A correlation in the three-state Potts ferromagnet on the maple-leaf lattice

The infinite maple-leaf lattice has sites A to F in each cell (x,y). The bonds are A–B, A–C, A–D, A–E(0,−1), A–F(0,−1), B–C, B–D(−1,0), B–E(−1,0), B–F(0,−1), C–D, C–E(−1,0), C–F, D–E, D–F, E–F and their translates, where a bare letter means cell 0. Each site has one of the colours a, b, c, and δᵢⱼ is 1 for equal colours and 0 otherwise. The Boltzmann weight has a factor 2^δᵢⱼ for each bond. Bound ⟨δᵢⱼ⟩ on sites A and F(0,−1), averaged over the lattice's symmetries, in any periodic Gibbs state.

Bounds are rounded outwards (lower ones down, upper ones up), and the gaps between them come from the printed numbers.

Averaging over lattice symmetries and permuting the colours keeps a state Gibbs. In a Gibbs state any finite set of free sites has Boltzmann probabilities given its boundary (the Dobrushin–Lanford–Ruelle equations), but the boundary's distribution is unknown. So any quantity's average lies between its least and greatest conditional mean, and terms that average to zero by symmetry may be added to it first. The tables give these conditional means, with one boundary state for each distinct row of means, and in each ⟨X⟩ is the wanted average.

Let site 0 = A be free, with the boundary 1 = B, 2 = C, 3 = D, 4 = E(0,−1), 5 = F(0,−1). Take X = δ₀₅, Y = δ₀₁, V = δ₄₅ and W = δ₂₃. By symmetry ⟨Y⟩ = ⟨V⟩ and ⟨X⟩ = ⟨W⟩.
boundary | odds a:b:c | X | Y | V | W | X + (2/11)(Y − V) − (1/12)(X − W) | X + (1/8)(Y − V) + (1/8)(X − W)
aaaaa | 32:1:1 | 16/17 | 16/17 | 1 | 1 | 0.935 | 0.926
aaaab | 16:2:1 | 2/19 | 16/19 | 0 | 1 | 0.333 | 0.099
aaaba | 16:2:1 | 16/19 | 16/19 | 0 | 1 | 1.008 | 141/152
aaabb | 8:4:1 | 4/13 | 8/13 | 1 | 1 | 0.295 | 0.173
aaabc | 4:1:1 | 1/6 | 2/3 | 0 | 1 | 0.357 | 0.146
aabaa | 16:2:1 | 16/19 | 16/19 | 1 | 0 | 0.743 | 141/152
aabab | 8:4:1 | 4/13 | 8/13 | 0 | 0 | 0.394 | 0.423
aabac | 4:1:1 | 1/6 | 2/3 | 0 | 0 | 0.274 | 0.271
aabba | 8:4:1 | 8/13 | 8/13 | 0 | 0 | 0.676 | 0.769
aabbb | 4:8:1 | 8/13 | 4/13 | 1 | 0 | 0.438 | 0.606
aabbc | 2:2:1 | 1/5 | 2/5 | 0 | 0 | 169/660 | 0.275
aabca | 4:1:1 | 2/3 | 2/3 | 0 | 0 | 0.732 | 0.833
aabcb | 2:2:1 | 2/5 | 2/5 | 0 | 0 | 0.439 | 0.500
aabcc | 2:1:2 | 2/5 | 2/5 | 1 | 0 | 0.258 | 0.375
abbaa | 8:4:1 | 8/13 | 8/13 | 1 | 1 | 0.578 | 0.519
abbab | 4:8:1 | 8/13 | 4/13 | 0 | 1 | 0.703 | 0.606
abbac | 2:2:1 | 1/5 | 2/5 | 0 | 1 | 0.339 | 0.150
abbba | 4:8:1 | 4/13 | 4/13 | 0 | 1 | 0.421 | 0.260
abbbb | 2:16:1 | 16/19 | 2/19 | 1 | 1 | 0.693 | 0.711
abbbc | 1:4:1 | 1/6 | 1/6 | 0 | 1 | 0.266 | 0.083
abbca | 2:2:1 | 2/5 | 2/5 | 0 | 1 | 0.523 | 0.375
abbcb | 1:4:1 | 2/3 | 1/6 | 0 | 1 | 0.725 | 0.646
abbcc | 1:2:2 | 2/5 | 1/5 | 1 | 1 | 0.305 | 0.225
abcaa | 4:1:1 | 2/3 | 2/3 | 1 | 0 | 0.551 | 0.708
abcbb | 1:4:1 | 2/3 | 1/6 | 1 | 0 | 0.460 | 0.646
abcbc | 1:2:2 | 2/5 | 1/5 | 0 | 0 | 0.403 | 0.475
X + (2/11)(Y − V) − (1/12)(X − W) is least at aabbc, so ⟨X⟩ ≥ 169/660. X + (1/8)(Y − V) + (1/8)(X − W) is greatest at aaaba and aabaa, so ⟨X⟩ ≤ 141/152.

Let sites 0 = F(0,−1) and 1 = A be free, with the boundary 2 = B, 3 = C(0,−1), 4 = D(0,−1), 5 = E(0,−1), 6 = C, 7 = D. Take X = δ₀₁ and Y = (δ₃₄ + δ₆₇)/2. By symmetry ⟨X⟩ = ⟨Y⟩.
boundary | odds aa:ab:ac:ba:bb:bc:ca:cb:cc | X | Y | X − (1/12)(X − Y) | X + (3/16)(X − Y)
aaaaaa | 512:16:16:16:2:1:16:1:2 | 86/97 | 1 | 0.896 | 1343/1552
aaaaab | 256:32:16:8:4:1:8:2:2 | 262/329 | 1/2 | 0.772 | 0.852
aaaabb | 128:64:16:4:8:1:4:4:2 | 46/77 | 1 | 0.631 | 0.522
aaaabc | 64:16:16:2:2:1:2:1:2 | 34/53 | 1/2 | 0.630 | 0.668
aaabaa | 64:8:4:8:4:1:4:1:1 | 69/95 | 1 | 0.749 | 0.675
aaabab | 32:16:4:4:8:1:2:2:1 | 41/70 | 1/2 | 0.579 | 0.602
aaabac | 32:8:8:4:4:2:2:1:2 | 38/63 | 1/2 | 0.595 | 0.623
aaabbb | 16:32:4:2:16:1:1:4:1 | 3/7 | 1 | 0.476 | 0.321
aaabbc | 16:16:8:2:8:2:1:2:2 | 26/57 | 1/2 | 0.460 | 0.448
aabaab | 64:8:4:8:4:1:4:1:1 | 69/95 | 0 | 0.666 | 0.863
aabaac | 128:8:16:16:4:4:8:1:4 | 136/189 | 0 | 0.660 | 0.854
aababc | 32:8:8:4:4:2:2:1:2 | 38/63 | 0 | 0.553 | 0.716
aabacc | 64:8:32:8:4:8:4:1:8 | 76/137 | 1/2 | 0.550 | 0.565
aabbab | 16:8:2:8:16:2:2:2:1 | 11/19 | 0 | 0.531 | 0.688
aabbac | 16:4:4:8:8:4:2:1:2 | 26/49 | 0 | 0.486 | 0.630
aabbcc | 8:4:8:4:8:8:1:1:4 | 10/23 | 1/2 | 0.440 | 0.423
aabcab | 8:2:2:2:2:1:2:1:2 | 6/11 | 0 | 0.500 | 0.648
aabcbb | 4:4:2:1:4:1:1:2:2 | 10/21 | 1/2 | 0.478 | 0.472
aabcbc | 4:2:4:1:2:2:1:1:4 | 10/21 | 0 | 55/126 | 0.565
abbabb | 16:8:2:8:16:2:2:2:1 | 11/19 | 1 | 0.614 | 0.500
abbabc | 16:4:4:8:8:4:2:1:2 | 26/49 | 1/2 | 0.528 | 0.536
abbacc | 32:4:16:16:8:16:4:1:8 | 16/35 | 1 | 0.502 | 0.355
abbcbb | 2:2:1:2:8:2:1:2:2 | 6/11 | 1 | 0.583 | 0.460
X − (1/12)(X − Y) is least at aabcbc, so ⟨X⟩ ≥ 55/126. X + (3/16)(X − Y) is greatest at aaaaaa, so ⟨X⟩ ≤ 1343/1552.

Using every such identity gives a linear program for the boundary states' probabilities. Each row below adds one set of free sites, which replaces any that it contains. Gaps are relative to |⟨δᵢⱼ⟩ − 1/3|, the distance from random states, which is 0.309 at the Monte Carlo estimate ⟨δᵢⱼ⟩ ≈ 0.642.
region added | unknowns | ⟨δᵢⱼ⟩ ≥ | ⟨δᵢⱼ⟩ ≤ | gap | time
each single site | 41 | 0.371 | 0.866 | 160% | 0.01 s
F(0,−1), A | 70 | 0.470 | 0.823 | 114% | 0.01 s
A, B | 192 | 0.490 | 0.822 | 107% | 0.06 s
A, D | 557 | 0.504 | 0.822 | 103% | 0.4 s
A, B, C | 479 | 0.504 | 0.822 | 103% | 0.2 s
E(−1,0), A, B | 774 | 0.525 | 0.799 | 89% | 1 s
A, B, C, D | 365 | 0.531 | 0.797 | 86% | 0.3 s
E(−1,0), A, B, C, D | 1,094 | 0.554 | 0.780 | 73% | 5 s

In row 6, the range is [0.430, 0.881] from one region and its own symmetries alone, the same with identities between single sites and [0.507, 0.805] with those between pairs. The largest shifts, in total variation, that each neighbour alone can cause in a site's distribution sum to as much as 5×4/13 ≈ 1.54, so Dobrushin's criterion does not apply. With the weight 2^(δᵢⱼ) changed to w^(δᵢⱼ), row 6 gives [0.389, 0.401] at w = 5/4, [0.443, 0.505] at w = 3/2, [0.617, 0.980] at w = 3 and [0.682, 0.999] at w = 5.